Closed-walk bounds for the Γ-matrix Kitaev model on a five-coordinated hexagonal net, K = (1, 1, 1)

Spins 3/2, each with five anticommuting Hermitian matrices Γ that square to 1, sit on an infinite five-coordinated hexagonal net. Its 3D cell has six sites (A1 to A6), and A1(1,1,0) is A1 shifted by (1,1,0) cells. Each cell's 15 bonds form three symmetry classes:
class 1, K₁ = 1: A1–A1(1,1,0), A2–A2(1,0,0), A3–A3(1,0,0), A4–A4(0,1,0), A5–A5(0,1,0), A6–A6(1,1,0) (making chains)
class 2, K₂ = 1: A1–A6(0,0,1), A2–A3, A4–A5 (making dimers)
class 3, K₃ = 1: A1–A2, A1–A2(0,1,0), A3–A4, A3–A4(−1,−1,0), A5–A6, A5–A6(1,0,0) (making chains)
A site uses a different Γ for each of its bonds in H = Σ K ΓᵢΓⱼ. Bound the ground-state energy per site, e, without assuming a flux sector.

Bounds are rounded outwards (lower ones down, upper ones up), and any percentage after “over” down. Gaps come from the printed bounds.

Kitaev's mapping turns H into free Majorana fermions with conserved bond signs uᵢⱼ = −uⱼᵢ = ±1. For the best signs, e = −⟨|ε|⟩/2, averaged over the eigenvalues ε of Mᵢⱼ = iKuᵢⱼ. Row sums show |ε| ≤ 5. The moments μₙ = ⟨εⁿ⟩ count closed walks, and odd loops cancel against their reverses. Let w₁, w₂, w₃, w₄, w₅, w₆ be the mean product of iu around these loops, from −1 (π flux) to 1:
w₁: A3–A4–A4(0,−1,0)–A3(1,0,0), three squares a cell
w₂: A2–A3–A3(1,0,0)–A2(1,0,0), three squares a cell
w₃: A1–A2–A2(1,0,0)–A1(1,0,0)–A2(1,1,0)–A1(1,1,0), six hexagons a cell
w₄: A1–A2–A2(1,0,0)–A1(1,0,0)–A2(1,1,0)–A2(0,1,0), six hexagons a cell
w₅: A2–A3–A4–A4(0,−1,0)–A3(1,0,0)–A2(1,0,0), six hexagons a cell
w₆: A2–A3–A3(1,0,0)–A3(2,0,0)–A2(2,0,0)–A2(1,0,0), three hexagons a cell
With ΣK² = 5 at A1,
  μ₂ = 5
  μ₄ = 45 + 4w₁ + 4w₂
  μ₆ = 485 + 96w₁ + 96w₂ + 12w₃ + 12w₄ + 12w₅ + 6w₆
  μ₈ = 5733 + 1792w₁ + 1792w₂ + 384w₃ + 384w₄ + 400w₅ + 200w₆ + 352v
where −1 ≤ v ≤ 1 averages the 114 further loops a cell that 8 steps can trace.

Cauchy–Schwarz gives e ≥ −√μ₂/2 ≥ −1.1181. An even polynomial that touches t = |ε| from above at 2 and 3 uses more:
  1116 + 583t² − 32t⁴ + t⁶ − 1500t = (t − 2)²(t − 3)²(31 + 10t + t²) ≥ 0.
Averaging gives 1500⟨|ε|⟩ ≤ 3076 − 32w₁ − 32w₂ + 12w₃ + 12w₄ + 12w₅ + 6w₆, which is at most 3182, at w₁ = −1, w₂ = −1, w₃ = 1, w₄ = 1, w₅ = 1 and w₆ = 1. So e ≥ −1591/1500 > −1.0607.

For a trial sector, take u = 1 along each bond as listed, but −1 on A2–A2(1,0,0), A4–A4(0,1,0), A1–A6(0,0,1), A3(0,1,0)–A3(1,1,0), A5(0,1,0)–A5(0,2,0), A1(0,1,0)–A2(0,1,0) and A5(0,1,0)–A6(1,1,0), repeated by (1,2,0), (1,0,0) and (0,0,1). Then w₁ = −1, w₂ = −1, w₃ = 1, w₄ = −1, w₅ = 1 and w₆ = 1, and this sector has μ₄ = 37 and μ₆ = 311. Hölder's inequality gives e ≤ −√(μ₂³/μ₄)/2 ≤ −0.9190, and polynomials under |ε| of degree 8 and 32 give −0.9881 and −1.0230. An uncertified band sum is −1.0244.

Any even polynomial above |ε| on [0, 5] bounds e from below once every loop is given its worst flux. A linear program picks one of each degree, and Sturm's theorem checks it. The last two columns describe the uncertified optimum, and like the gap they use the loop relations.
degree | loop types | e ≥ | with loop relations | relative gap to −1.0230 | touches at t | w₁, w₂, w₃, w₄
2 | 0 | −1.1181 | −1.1181 | 9.3% | 2.2 | –
4 | 2 | −1.0911 | −1.0911 | 6.7% | 2.1, 5.0 | −1, −1
6 | 6 | −1.0571 | −1.0426 | 1.9% | 1.4, 3.0 | −0.96, −0.96, −0.96, 1
8 | 21 | −1.0571 | −1.0398 | 1.6% | 1.3, 2.9, 5.0 | −1, −1, 0, 0
10 | 119 | −1.0571 | −1.0326 | 0.94% | 1.1, 2.6, 3.4 | −0.96, −0.96, 0.02, 0.02
Loops of types 1 and 3 merge into one of type 4, whose sign is their product. That relation requires −w₁ + w₃ + w₄ ≤ 1. Without the relations, the optimum at degree 6 has w₁ = −1, w₃ = 1 and w₄ = 1, which makes the left side 3.

The best lower bound is the table's entry for degree 10 with loop relations, from a separate polynomial that isn't printed. So −1.0326 ≤ e ≤ −1.0230. At degree 10 with the loop relations, w₁ ≥ −0.02 would force e ≥ −1.0227, so over 51% of those squares have π flux; and w₂ ≥ −0.41 would force e ≥ −1.0228, so over 70% of those squares have π flux. The 0.0096 between the bounds is too wide for this energy argument to fix the sign of w₃. Only w₁, w₂ and w₃ were tested in this way.